Three-index conditions on a few orbitals: acrylic acid (C₃H₄O₂), (8e, 8o)

The model geometry is planar Cs, with these bond lengths in Å: C1–C2 1.33; C2–C3 1.48; C3–O1 1.34; C3–O2 1.20; C1–H1 1.08; C1–H2 1.08; C2–H3 1.08; O1–H4 0.97. Angles: C3–C2–C1 121°, O1–C3–C2 112°, O2–C3–C2 126°, H3–C2–C1 123°, H1–C1–C2 120°, H2–C1–C2 122°, H4–O1–C3 110°. Dihedrals: O1–C3–C2–C1 180°, C3–C2–C1–H1 0°, H4–O1–C3–C2 180°. H is the Coulomb Hamiltonian of 8 electrons in the 8 natural orbitals of a ¹A′ CASSCF/cc-pVDZ solution, with 15 inner orbitals (14 a′, 1 a″) kept full. This finite model is defined by its integrals in double precision, and its lower bounds say nothing about the continuum.

Orbitals (Cs labels; main atomic weights):
1 (a′): σ(C3–O1); O1 2p 46%, C3 2p 19%, C1 2p 8%
2 (a′): σ(C1–C2); C2 2p 30%, C1 2p 29%, O1 2p 14%
3 (a″): π(C3–O2); O2 2p 57%, C3 2p 29%
4 (a″): π(C1–C2); C2 2p 44%, C1 2p 43%
5 (a″): π*(C1–C2); C1 2p 46%, C2 2p 30%
6 (a″): π*(C2–C3, C3–O2); C3 2p 46%, O2 2p 19%, C2 2p 18%
7 (a′): σ*(C1–C2); C1 2p 20%, C2 2s 18%, C1 2s 17%
8 (a′): σ*(C1–C2, C3–O1); C3 2p 25%, O1 2p 16%, C3 2s 15%

The determinant Φ with occupations |22220000⟩ lies at −265.6770 hartree. E is H's lowest singlet eigenvalue, in millihartree (mEh) from there, and −E will be called the correlation energy. On which orbitals must T1 and T2′ be imposed to mend the DQG lower bound?

Energy bounds are rounded outwards (lower ones down, upper ones up). The gaps and percentages that follow come from the printed numbers.

⟨H⟩ is linear in the one- and two-electron density matrices (the moments), so its minimum under conditions that every state obeys is a lower bound, here certified in interval arithmetic. The minimizing moments are called the optimum. With annihilators a, occupations n = a†a and their total N, ⟨B†B⟩ ≥ 0 for any linear combination B of monomials aa (D), a†a† (Q) or a†a (G). For aaa (T1) or a†aa (T2), the three-electron terms cancel in ⟨B†B + BB†⟩ ≥ 0. T2′ is ⟨B†B + CC†⟩ ≥ 0, where C is of type a†aa and B adds single annihilators to it. The moments are spin-invariant, and obey the sum rules ⟨X(N − 8)⟩ = ⟨XS_z⟩ = 0 for X = 1 or a†a.

Full CI (900 ¹A′ functions) gives a state Ψ with the leading weights |22220000⟩ 0.923, |22202000⟩ 0.021, |22111100⟩ 0.0088, |22020200⟩ 0.0085, |22021100⟩ 0.0062, |21211010⟩ 0.0037 and occupations 1.985, 1.983, 1.949, 1.925, 0.079, 0.046, 0.017, 0.015. Ψ proves E ≤ −101.6125 and is numerically exact, so a lower bound's gap to that is its own slack. DQG gives E ≥ −105.83 in 0.4 s, a gap of 4.2175 mEh, or 4.2% of the correlation energy.

Restricted to k orbitals, T1 and T2′ are matrices with one row for each operator, or k(2k² − k + 1) spin-adapted rows. The DQG optimum, with (uncertified) occupations 1.984, 1.982, 1.948, 1.917, 0.086, 0.049, 0.018, 0.016, violates them by over 10⁻⁵ on 2 of the 28 pairs, 28 of the 56 triples and 65 of the 70 quadruples of orbitals. An eigenvalue is the least value of a condition's mean square over B with coefficients of norm 1. Each line below adds the conditions on one of the most violated sets to DQG, or on all sets of a size at once, as separate matrices.
orbitals | rows | lowest eigenvalue | E ≥ | DQG gap closed
{7,8} | 14 | −0.00050 | −105.82 | 0.2%
{1,2} | 14 | −0.00037 | −105.83 | 0%
{4,5,6} | 48 | −0.0029 | −105.64 | 4.5%
{3,4,7} | 48 | −0.0024 | −105.82 | 0.2%
{3,5,6} | 48 | −0.0015 | −105.67 | 3.8%
{1,2,7,8} | 116 | −0.0061 | −105.43 | 9.5%
{3,4,5,6} | 116 | −0.0038 | −105.00 | 20%
{1,4,5,6} | 116 | −0.0033 | −105.62 | 5.0%
{2,4,5,6} | 116 | −0.0032 | −105.62 | 5.0%
all pairs | 392 | – | −105.82 | 0.2%
all triples | 2688 | – | −105.35 | 11%
all quadruples | 8120 | – | −104.46 | 32%

Now grow the best of those quadruples, 3 [π(C3–O2)], 4 [π(C1–C2)], 5 [π*(C1–C2)] and 6 [π*(C2–C3, C3–O2)], by adding each time the orbital that exposes the lowest eigenvalue. The DQG optimum violates T1 on the set. For B = a₆↑a₅↑a₃↑ (braces are anticommutators), {B†, B} = n₃↑n₅↑n₆↑ + (1−n₃↑)(1−n₅↑)(1−n₆↑) = 1 − n₃↑ − n₅↑ − n₆↑ + n₃↑n₅↑ + n₃↑n₆↑ + n₅↑n₆↑ has the mean 0.0001 in Ψ, but −0.0006 in that optimum.
The DQG optimum violates T2′ on the set. Take B₁ = a†₄↓a₆↑a₃↑ and B₂ = a†₃↓a₅↑a₃↑.
rounded mean of | Ψ | DQG
{B₁†, B₁} = n₃↑(1−n₄↓)n₆↑ + (1−n₃↑)n₄↓(1−n₆↑) = n₄↓ − n₃↑n₄↓ + n₃↑n₆↑ − n₄↓n₆↑ | 0.0101 | 0.0075
{B₂†, B₂} = n₃↑(1−n₃↓)n₅↑ + (1−n₃↑)n₃↓(1−n₅↑) | 0.0048 | 0.0013
{B₁†, B₂} = −[n₃↑ + (1−n₃↑)]a†₃↓a†₆↑a₅↑a₄↓ = −a†₃↓a†₆↑a₅↑a₄↓ | −0.0065 | −0.0044
In the last column the cross term's size exceeds the Cauchy–Schwarz limit √(0.0075×0.0013) = 0.0031. For B = B₁ + 2B₂, ⟨B†B + BB†⟩ = 0.0075 + 4×0.0013 − 4×0.0044 = −0.0049, against 0.0033 in Ψ. With 116 rows on {3,4,5,6} (0.6 s), E ≥ −105.00: 20% of the DQG gap is closed.

Adding orbital 1, 2, 7 or 8 would expose an eigenvalue of −0.0039, −0.0019, −0.0031 or −0.0021, so 1 [σ(C3–O1)] is next. The previous optimum violates T2′ on the enlarged set. Take B₁ = a†₆↓a₃↑a₁↑, B₂ = a†₁↓a₆↑a₄↑, B₃ = a†₁↓a₅↑a₃↑ and B₄ = a†₁↓a₆↑a₃↑, with {B₁†, B₂} = 0.
rounded mean of | Ψ | optimum
{B₁†, B₁} = n₁↑n₃↑(1−n₆↓) + (1−n₁↑)(1−n₃↑)n₆↓ = n₆↓ + n₁↑n₃↑ − n₁↑n₆↓ − n₃↑n₆↓ | 0.96076 | 0.96759
{B₂†, B₂} = (1−n₁↓)n₄↑n₆↑ + n₁↓(1−n₄↑)(1−n₆↑) | 0.02825 | 0.02985
{B₃†, B₃} = (1−n₁↓)n₃↑n₅↑ + n₁↓(1−n₃↑)(1−n₅↑) | 0.01494 | 0.01359
{B₄†, B₄} = (1−n₁↓)n₃↑n₆↑ + n₁↓(1−n₃↑)(1−n₆↑) | 0.00996 | 0.00824
{B₁†, B₃} = [n₃↑ + (1−n₃↑)]a†₁↑a†₁↓a₆↓a₅↑ = a†₁↑a†₁↓a₆↓a₅↑ | 0.00002 | −0.00132
{B₁†, B₄} = [n₃↑ + (1−n₃↑)]a†₁↑a†₁↓a₆↓a₆↑ = a†₁↑a†₁↓a₆↓a₆↑ | −0.00351 | −0.02153
{B₂†, B₃} = [(1−n₁↓) + n₁↓]a†₄↑a†₆↑a₅↑a₃↑ = a†₄↑a†₆↑a₅↑a₃↑ | 0.00762 | 0.00780
{B₂†, B₄} = [(1−n₁↓)n₆↑ − n₁↓(1−n₆↑)]a†₄↑a₃↑ = −(n₁↓ − n₆↑)a†₄↑a₃↑ | 0.00502 | 0.00352
{B₃†, B₄} = [(1−n₁↓)n₃↑ − n₁↓(1−n₃↑)]a†₅↑a₆↑ = −(n₁↓ − n₃↑)a†₅↑a₆↑ | −0.00920 | −0.00871
For B = B₁ − 8B₂ + 20B₃ + 25B₄, the last column gives ⟨B†B + BB†⟩ = 0.96759 + 64×0.02985 + 400×0.01359 + 625×0.00824 − 40×0.00132 − 50×0.02153 − 320×0.00780 − 400×0.00352 − 1000×0.00871 = −0.27931, against 1.14866 in Ψ. With 230 rows on {1,3,4,5,6} (0.7 s), E ≥ −104.80: 24% of the DQG gap is closed.

Adding orbital 2, 7 or 8 would expose an eigenvalue of −0.0061, −0.0030 or −0.0027, so 2 [σ(C1–C2)] is next. The previous optimum violates T1 on the enlarged set. Take B₁ = a₅↑a₃↑a₂↑, B₂ = a₆↑a₄↑a₂↑ and B₃ = a₆↑a₃↑a₂↑.
rounded mean of | Ψ | optimum
{B₁†, B₁} = n₂↑n₃↑n₅↑ + (1−n₂↑)(1−n₃↑)(1−n₅↑) = 1 − n₂↑ − n₃↑ − n₅↑ + n₂↑n₃↑ + n₂↑n₅↑ + n₃↑n₅↑ | 0.0276 | 0.0319
{B₂†, B₂} = n₂↑n₄↑n₆↑ + (1−n₂↑)(1−n₄↑)(1−n₆↑) | 0.0151 | 0.0116
{B₃†, B₃} = n₂↑n₃↑n₆↑ + (1−n₂↑)(1−n₃↑)(1−n₆↑) | 0.0077 | 0.0068
{B₁†, B₂} = [n₂↑ + (1−n₂↑)]a†₃↑a†₅↑a₆↑a₄↑ = a†₃↑a†₅↑a₆↑a₄↑ | 0.0076 | 0.0079
{B₁†, B₃} = [n₂↑n₃↑ − (1−n₂↑)(1−n₃↑)]a†₅↑a₆↑ = −(1 − n₂↑ − n₃↑)a†₅↑a₆↑ | −0.0084 | −0.0086
{B₂†, B₃} = [n₂↑n₆↑ − (1−n₂↑)(1−n₆↑)]a†₄↑a₃↑ = −(1 − n₂↑ − n₆↑)a†₄↑a₃↑ | 0.0055 | 0.0054
For B = B₁ − 2B₂ + 3B₃, the last column gives ⟨B†B + BB†⟩ = 0.0319 + 4×0.0116 + 9×0.0068 − 4×0.0079 − 6×0.0086 − 12×0.0054 = −0.0085, against 0.0105 in Ψ.
The previous optimum violates T2′ on the enlarged set. Take B₁ = a†₁↓a₃↑a₁↑ and B₂ = a†₂↓a₃↑a₁↑.
rounded mean of | Ψ | optimum
{B₁†, B₁} = n₁↑(1−n₁↓)n₃↑ + (1−n₁↑)n₁↓(1−n₃↑) = n₁↓ − n₁↑n₁↓ + n₁↑n₃↑ − n₁↓n₃↑ | 0.0029 | 0.0020
{B₂†, B₂} = n₁↑(1−n₂↓)n₃↑ + (1−n₁↑)n₂↓(1−n₃↑) | 0.0060 | 0.0015
{B₁†, B₂} = −[n₁↑n₃↑ − (1−n₁↑)(1−n₃↑)]a†₂↓a₁↓ = (1 − n₁↑ − n₃↑)a†₂↓a₁↓ | −0.0020 | −0.0025
In the last column the cross term's size exceeds the Cauchy–Schwarz limit √(0.0020×0.0015) = 0.0017. For B = B₁ + B₂, ⟨B†B + BB†⟩ = 0.0020 + 0.0015 − 2×0.0025 = −0.0015, against 0.0049 in Ψ. With 402 rows on {1,2,3,4,5,6} (1.3 s), E ≥ −104.35: 35% of the DQG gap is closed.

Adding orbital 7 or 8 would expose an eigenvalue of −0.0038 or −0.0040, so 8 [σ*(C1–C2, C3–O1)] is next. The previous optimum violates T1 on the enlarged set. Take B₁ = a₈↑a₄↑a₂↑, B₂ = a₅↑a₄↑a₃↑ and B₃ = a₆↑a₄↑a₃↑.
rounded mean of | Ψ | optimum
{B₁†, B₁} = n₂↑n₄↑n₈↑ + (1−n₂↑)(1−n₄↑)(1−n₈↑) = 1 − n₂↑ − n₄↑ − n₈↑ + n₂↑n₄↑ + n₂↑n₈↑ + n₄↑n₈↑ | 0.004810 | 0.001815
{B₂†, B₂} = n₃↑n₄↑n₅↑ + (1−n₃↑)(1−n₄↑)(1−n₅↑) | 0.000536 | 0.000416
{B₃†, B₃} = n₃↑n₄↑n₆↑ + (1−n₃↑)(1−n₄↑)(1−n₆↑) | 0.000184 | 0.000088
{B₁†, B₂} = [n₄↑ + (1−n₄↑)]a†₂↑a†₈↑a₅↑a₃↑ = a†₂↑a†₈↑a₅↑a₃↑ | 0.000074 | −0.000215
{B₁†, B₃} = [n₄↑ + (1−n₄↑)]a†₂↑a†₈↑a₆↑a₃↑ = a†₂↑a†₈↑a₆↑a₃↑ | −0.000027 | −0.000186
{B₂†, B₃} = [n₃↑n₄↑ − (1−n₃↑)(1−n₄↑)]a†₅↑a₆↑ = −(1 − n₃↑ − n₄↑)a†₅↑a₆↑ | −0.000250 | −0.000189
For B = B₁ + 2B₂ + 4B₃, the last column gives ⟨B†B + BB†⟩ = 0.001815 + 4×0.000416 + 16×0.000088 − 4×0.000215 − 8×0.000186 − 16×0.000189 = −0.000485, against 0.005978 in Ψ.
The previous optimum violates T2′ on the enlarged set. Take B₁ = a†₃↓a₆↑a₁↑, B₂ = a†₁↓a₈↑a₂↑, B₃ = a†₂↓a₈↑a₁↑ and B₄ = a†₁↓a₈↑a₁↑, with {B₁†, B₂} = 0.
rounded mean of | Ψ | optimum
{B₁†, B₁} = n₁↑(1−n₃↓)n₆↑ + (1−n₁↑)n₃↓(1−n₆↑) = n₃↓ − n₁↑n₃↓ + n₁↑n₆↑ − n₃↓n₆↑ | 0.02327 | 0.02206
{B₂†, B₂} = (1−n₁↓)n₂↑n₈↑ + n₁↓(1−n₂↑)(1−n₈↑) | 0.00752 | 0.00494
{B₃†, B₃} = n₁↑(1−n₂↓)n₈↑ + (1−n₁↑)n₂↓(1−n₈↑) | 0.00341 | 0.00228
{B₄†, B₄} = n₁↑(1−n₁↓)n₈↑ + (1−n₁↑)n₁↓(1−n₈↑) | 0.00302 | 0.00168
{B₁†, B₃} = −[n₁↑ + (1−n₁↑)]a†₂↓a†₆↑a₈↑a₃↓ = −a†₂↓a†₆↑a₈↑a₃↓ | −0.00002 | −0.00048
{B₁†, B₄} = −[n₁↑ + (1−n₁↑)]a†₁↓a†₆↑a₈↑a₃↓ = −a†₁↓a†₆↑a₈↑a₃↓ | −0.00114 | −0.00251
{B₂†, B₃} = −[n₈↑ + (1−n₈↑)]a†₂↑a†₂↓a₁↓a₁↑ = −a†₂↑a†₂↓a₁↓a₁↑ | −0.00205 | −0.00117
{B₂†, B₄} = [(1−n₁↓)n₈↑ − n₁↓(1−n₈↑)]a†₂↑a₁↑ = −(n₁↓ − n₈↑)a†₂↑a₁↑ | −0.00375 | −0.00249
{B₃†, B₄} = −[n₁↑n₈↑ − (1−n₁↑)(1−n₈↑)]a†₁↓a₂↓ = (1 − n₁↑ − n₈↑)a†₁↓a₂↓ | −0.00030 | −0.00018
For B = B₁ + 3B₂ + 2B₃ + 6B₄, the last column gives ⟨B†B + BB†⟩ = 0.02206 + 9×0.00494 + 4×0.00228 + 36×0.00168 − 4×0.00048 − 12×0.00251 − 12×0.00117 − 36×0.00249 − 24×0.00018 = −0.00392, against 0.03275 in Ψ. With 644 rows on {1,2,3,4,5,6,8} (2.4 s), E ≥ −103.75: 49% of the DQG gap is closed.

Orbital 7 [σ*(C1–C2)] comes last. With 968 rows on {1,2,3,4,5,6,7,8} (5.5 s), E ≥ −101.6794: 98% of the DQG gap is closed, and 0.0669 mEh (0.066% of the correlation energy) is left.

Leaving one orbital out loses part of the full gain, from DQG to T1 and T2′ on all orbitals:
orbital | occupation in Ψ | E ≥ | share of the full gain lost
1 [σ(C3–O1)] | 1.985 | −103.95 | 55%
2 [σ(C1–C2)] | 1.983 | −103.607 | 46%
3 [π(C3–O2)] | 1.949 | −103.427 | 42%
4 [π(C1–C2)] | 1.925 | −103.536 | 45%
5 [π*(C1–C2)] | 0.079 | −103.580 | 46%
6 [π*(C2–C3, C3–O2)] | 0.046 | −103.62 | 47%
7 [σ*(C1–C2)] | 0.017 | −103.75 | 50%
8 [σ*(C1–C2, C3–O1)] | 0.015 | −103.84 | 52%

So 7 of the 8 orbitals, with 67% of the rows, bring 50% of what all 8 gain.